Bounds from closed walks for the Hubbard model on the square-octagon lattice at n = 1

Spin-½ electrons move on an infinite two-dimensional lattice with sites A, B, C and D in each cell. Each cell's bonds, with the far end's cell offset in brackets, are of two types:
  α (in squares): A–B, A–D, B–C, C–D
  β (between squares): A–C(1,0), B–D(0,1)
Each site has three bonds.

  H = −Σ_bonds t T_ij + Σ_sites U d_i,

with T_ij = Σ_σ (c†_iσ c_jσ + h.c.), n_i = n_i↑ + n_i↓ and d_i = n_i↑ n_i↓. Here t = 1 and U = 8. There is n = 1 electron per site, and e is the ground-state energy per site. What do closed walks prove about e and ⟨d⟩?

Bounds are rounded outwards (lower ones down, upper ones up). Gaps come from the printed bounds, as does the percentage after “at least”, which is rounded down.

The Langer–Mattis bound. The lattice is bipartite, so averaging over particle–hole conjugation makes every ⟨n_iσ⟩ = ½. Then b_iσ = (2n_i,−σ − 1)c_iσ has {b, b†} = 1 and ⟨{c, b†}⟩ = 0, so c and b obey Pauli's principle as two orbitals would. Since d = (c†b + b†c)/4 + n_σ/2, H is quadratic in them apart from U/4 per site, and a level ε of the hopping matrix gives the block [[ε, 1], [1, 0]] for each spin. Filling the negative levels gives
  e ≥ 2 − avg √(ε² + 4),
where avg is the mean over that matrix's spectrum. The Fermi sea in a staggered magnetic field ±Δ has ⟨d_i⟩ = ¼ − m_i², m_i being its staggered shift of ⟨n_i↑⟩. With |U|m² ≥ 2Δm − Δ²/|U|,
  e ≤ 2 + Δ²/8 − avg √(ε² + Δ²).

At wave vector k the levels solve ε⁴ − 6ε² + (4 cos k₁ + 4 cos k₂)ε + 1 − 2 cos(k₁ + k₂) − 2 cos(k₁ − k₂) = 0. Let w count the walks of j steps to each site. Then Σw², averaged over the start, is M_2j = avg ε^2j.
  From A (and likewise B, C and D), by j:
    1: 1 on B, D, C(1,0). Σw² = 3.
    2: 3 on A; 2 on C; 1 on B(0,−1), D(0,1), B(1,0), D(1,0). Σw² = 17.
    3: 6 on B, D; 5 on C(1,0); 2 on A(−1,0), A(1,0); 1 on A(0,−1), C(0,−1), A(0,1), C(0,1), B(1,−1), D(1,1). Σw² = 111.
    4: 17 on A; 14 on C; 8 on B(0,−1), D(0,1), B(1,0), D(1,0); 2 on B(−1,0), D(−1,0), D(0,−1), B(0,1), C(1,−1), C(1,1), C(2,0); 1 on A(−1,−1), A(−1,1), A(1,−1), A(1,1). Σw² = 773.
    5: 39 on B, D; 33 on C(1,0); 18 on A(−1,0), A(1,0); 12 on A(0,−1), A(0,1); 11 on 4 sites; 4 on C(−1,0); 3 on 4 sites; 2 on 4 sites; 1 on 4 sites. Σw² = 5623.
    6: 111 on A; 96 on C; 62 on 4 sites; 26 on C(1,−1), C(1,1); 25 on 4 sites; 22 on C(2,0); 15 on 4 sites; 4 on 4 sites; 3 on 4 sites; 2 on 4 sites; 1 on 4 sites. Σw² = 42269.
So M_2 = 3, M_4 = 17, M_6 = 111, M_8 = 773, M_10 = 5623 and M_12 = 42269.

In x = ε², the square root has negative even derivatives and positive odd ones. So Gauss's quadrature overestimates its mean, and Radau's, with an extra node at x = 0, underestimates it.
  One Gauss node, at M_2: e ≥ 2 − √(3 + 4) ≥ −0.6458.
  One Radau node, at M_4/M_2 = 17/3 with weight M_2²/M_4 = 9/17, and Δ = 3.7: 2 + 1.71125 − (8/17) × 3.7 − (9/17)√(17/3 + 13.69) gives e ≤ −0.3591.
More nodes are zeros of the orthogonal polynomials P_(j+1) = εP_j − a_j P_(j−1), with a_j = 3, 8/3, 11/6, 51/22, 562/187, 7337/4777. Each sum is of weight × square root, and its bound is certified from unrounded values.
  Gauss, to M_6: 2x² − 15x + 11 = 0 at 0.82383 and 6.67617; 0.62815 × 2.19632 + 0.37185 × 3.26744 ≈ 2.59462, so e ≥ −0.5947.
  Radau, to M_8, Δ = 3.7: 11x² − 108x + 205 = 0 at 2.57183 and 7.24636; 0.33171 × 3.70000 + 0.39420 × 4.03260 + 0.27409 × 4.57563 ≈ 4.07111, so e ≤ −0.3598.
  Gauss, to M_10: 17x³ − 218x² + 700x − 281 = 0 at 0.46683, 4.51583 and 7.84088; 0.51370 × 2.11349 + 0.31663 × 2.91819 + 0.16967 × 3.44106 ≈ 2.59353, so e ≥ −0.5936.
  Radau, to M_12, Δ = 3.7: 281x³ − 4035x² + 15808x − 12688 = 0 at 1.07602, 5.17568 and 8.10773; 0.21028 × 3.70000 + 0.35691 × 3.84266 + 0.30462 × 4.34346 + 0.12819 × 4.66880 ≈ 4.07112, so e ≤ −0.3598.
Walks of 16, 24 or 32 steps give −0.5935 ≤ e ≤ −0.3598, in <0.1 s. By Radau's rule the lower formula is at most −0.5934.

Anderson's bound instead spreads one cell of H − μN over equivalent terms of an operator h on the sites A00 B00 C00 D00 D01 C10, numbered from 1, and takes its lowest level over all particle numbers. Sites are named by position, so B10 is site B of cell (1,0). The best weights, at μ = 4.47, round to
  h = −1.88 T_12 − 1.91(T_14 + T_23)/2 − 0.21 T_34 − 2(T_16 + T_25)/2 + 27.96(d_1 + d_2)/2 + 2.51(d_3 + d_4)/2 + 1.53(d_5 + d_6)/2 − 14.61(n_1 + n_2)/2 − 1.88(n_3 + n_4)/2 − 1.39(n_5 + n_6)/2.
With 0, 1, 2, … electrons the lowest levels are about 0.00, −9.41, −16.15, −17.38, −18.58, −19.36, −20.026, −19.987, −19.83, −19.25, −18.65, −12.54, −3.76. The proved minimum gives e ≥ [−20.0263 + 4.47 × 4]/4 ≥ −0.5366.
Below, U varies, and the best bounds' gap is relative to |upper bound|.
U | Langer–Mattis | cluster | upper bound | gap
2 | −1.1016 | −1.2629 | −0.9816 | 12%
4 | −0.8691 | −0.9284 | −0.6471 | 34%
8 | −0.5935 | −0.5366 | −0.3598 | 49%
16 | −0.3472 | −0.2664 | −0.1855 | 44%
32 | −0.1836 | −0.1298 | −0.0935 | 39%
The cluster is better at U = 8, 16 and 32. At large U the two formulas tend to −6/|U| and −3/|U|.

At U = 8, a matrix-product state of bond dimension 120 on independent strips improves the upper bound to −0.3973, so at least 16% of the gap between the two 32-step bounds lies on the upper side. Thus −0.5366 ≤ e ≤ −0.3973. The lower bound comes from the cluster, as worked above. Since e is concave in U with slope ⟨d⟩, the chord to U = 16 gives ⟨d⟩ ≥ (−0.2664 + 0.3973)/8 ≥ 0.016, and that to U = 2 gives ⟨d⟩ ≤ (−0.3973 + 1.1016)/6 ≤ 0.118. Uncertified, the lower formula's slope is 0.050, and the best trial state has 0.042.